Frustrating spins 3/2 on an edge-capped square

All 5 sites have spin s = 3/2. H = Σ J Sᵢ·Sⱼ over 6 bonds:
J = 2 on 1–4, 2–3
J = 1 on 1–5, 2–5
J = x on 1–2, 3–4
As x rises from 0, bound the first point x* at which the ground state's total spin changes.

Bounds are rounded outwards (lower ones down, upper ones up), and the intercepts and slopes of the states' lines are rounded up. Percentages come from the printed bounds.

Write H = A + xB. For x ≤ 0, Lieb–Mattis applies to the sublattices {1,2} and {3,4,5}, of spins 2×3/2 = 3 and 3×3/2 = 9/2, so S = 3/2. Let E be the lowest energy with S = 3/2, and F that of the other 7 sectors. Certified diagonalization (<0.1 s) gives, at x = 0:
S | multiplets | energy ≥ | slope ⟨B⟩ ≤
1/2 | 20 | −16.615 | −0.800
3/2 | 34 | −18.222 | 2.768
5/2 | 36 | −15.325 | 3.303
7/2 | 30 | −11.541 | 3.198
9/2 | 20 | −6.646 | 3.798
The 3 sectors left out have energy ≥ −0.940.

Split B into solvable pieces:
  S₁·S₂ ≥ −(3/2)×(3/2 + 1) = −3.75
  S₃·S₄ ≥ −(3/2)×(3/2 + 1) = −3.75
So B ≥ −3.75 − 3.75 = −7.5. By Weyl, F ≥ −16.615 − 7.5x while E's state at x = 0 gives E ≤ −18.221 + 2.768x, so x* ≥ 1.606/10.268 ≥ 0.156.

E and F are concave, so they lie above their chords and below their states' lines ⟨A⟩ + x⟨B⟩. The spin holds while one of E's lines is under F's chords, and has changed once one of F's lines is under E's chords. A coarse scan first finds the spin changed at x = 1, so start there.
x = 1: E ≥ −18.996 with line −14.716 − 4.279x, and F ≥ −19.036 (S = 1/2) with line −15.087 − 3.947x.
  −18.221 + 2.768x minus F's chord is −1.606 at 0 and 3.583 at 1, so x* ≥ 1×1.606/5.189 ≥ 0.30.
  −15.087 − 3.947x minus E's chord is 3.135 at 0 and −0.038 at 1, so x* ≤ 1×3.135/3.173 ≤ 0.99.
x = 0.5: E ≥ −17.573 with line −17.173 − 0.797x, and F ≥ −17.41 (S = 1/2) with line −16.184 − 2.449x.
  [0, 0.5] is safe: at worst, at 0.5, −17.571 < −17.410.
  −17.173 − 0.797x minus F's chord is −0.1615 at 0.5 and 1.066 at 1, so x* ≥ 0.5 + 0.5×0.1615/1.2275 ≥ 0.56.
  −15.087 − 3.947x minus E's chord is 0.5125 at 0.5 and −0.038 at 1, so x* ≤ 0.5 + 0.5×0.5125/0.5505 ≤ 0.97.
x = 0.8: E ≥ −18.226 with line −15.554 − 3.339x, and F ≥ −18.296 (S = 1/2) with line −15.553 − 3.427x.
  −17.173 − 0.797x minus F's chord is −0.1615 at 0.5 and 0.4854 at 0.8, so x* ≥ 0.5 + 0.3×0.1615/0.6469 ≥ 0.57.
  −15.553 − 3.427x minus E's chord is 0.3065 at 0.5 and −0.0686 at 0.8, so x* ≤ 0.5 + 0.3×0.3065/0.3751 ≤ 0.75.
x = 0.7: E ≥ −17.925 with line −16.072 − 2.646x, and F ≥ −17.968 (S = 1/2) with line −15.781 − 3.124x.
  −17.173 − 0.797x minus F's chord is −0.1615 at 0.5 and 0.2371 at 0.7, so x* ≥ 0.5 + 0.2×0.1615/0.3986 ≥ 0.581.
  −15.781 − 3.124x minus E's chord is 0.23 at 0.5 and −0.0428 at 0.7, so x* ≤ 0.5 + 0.2×0.23/0.2728 ≤ 0.669.
x = 0.6: E ≥ −17.702 with line −16.6318 − 1.7834x, and F ≥ −17.6719 (S = 1/2) with line −15.9942 − 2.7959x.
  [0.5, 0.6] is safe: at worst, at 0.6, −17.701 < −17.672.
  −16.6318 − 1.7834x minus F's chord is −0.02994 at 0.6 and 0.08782 at 0.7, so x* ≥ 0.6 + 0.1×0.02994/0.11776 ≥ 0.625.
  −15.781 − 3.124x minus E's chord is 0.0466 at 0.6 and −0.0428 at 0.7, so x* ≤ 0.6 + 0.1×0.0466/0.0894 ≤ 0.653.
x = 0.64: E ≥ −17.7807 with line −16.406 − 2.1479x, and F ≥ −17.7864 (S = 1/2) with line −15.9112 − 2.9297x.
  −16.406 − 2.1479x minus F's chord is −0.02284 at 0.6 and 0.005744 at 0.64, so x* ≥ 0.6 + 0.04×0.02284/0.028584 ≥ 0.6319.
  −15.9112 − 2.9297x minus E's chord is 0.03298 at 0.6 and −0.005508 at 0.64, so x* ≤ 0.6 + 0.04×0.03298/0.038488 ≤ 0.6343.
x = 0.633: E ≥ −17.7659 with line −16.4455 − 2.0858x, and F ≥ −17.766 (S = 1/2) with line −15.926 − 2.9065x.
  −16.4455 − 2.0858x minus F's chord is −0.02508 at 0.6 and 0.0001886 at 0.633, so x* ≥ 0.6 + 0.033×0.02508/0.0252686 ≥ 0.6327.
  −15.926 − 2.9065x minus E's chord is 0.0000855 at 0.633 and −0.00546 at 0.64, so x* ≤ 0.633 + 0.007×0.0000855/0.0055455 ≤ 0.6332.

So 0.6327 ≤ x* ≤ 0.6332. The width is 0.079% of the lower end, and Weyl's bound reached 25% of that end. To first order in x, S = 1/2 would cross at (−16.615 + 18.222)/(2.768 + 0.8) ≈ 0.450. Classical spins start to cant near 0.219. Further diagonalization finds a ground state with S = 1/2 at x = 0.635 and 1; S = 3/2 at x = 1.5, 2, 3, 5 and 10.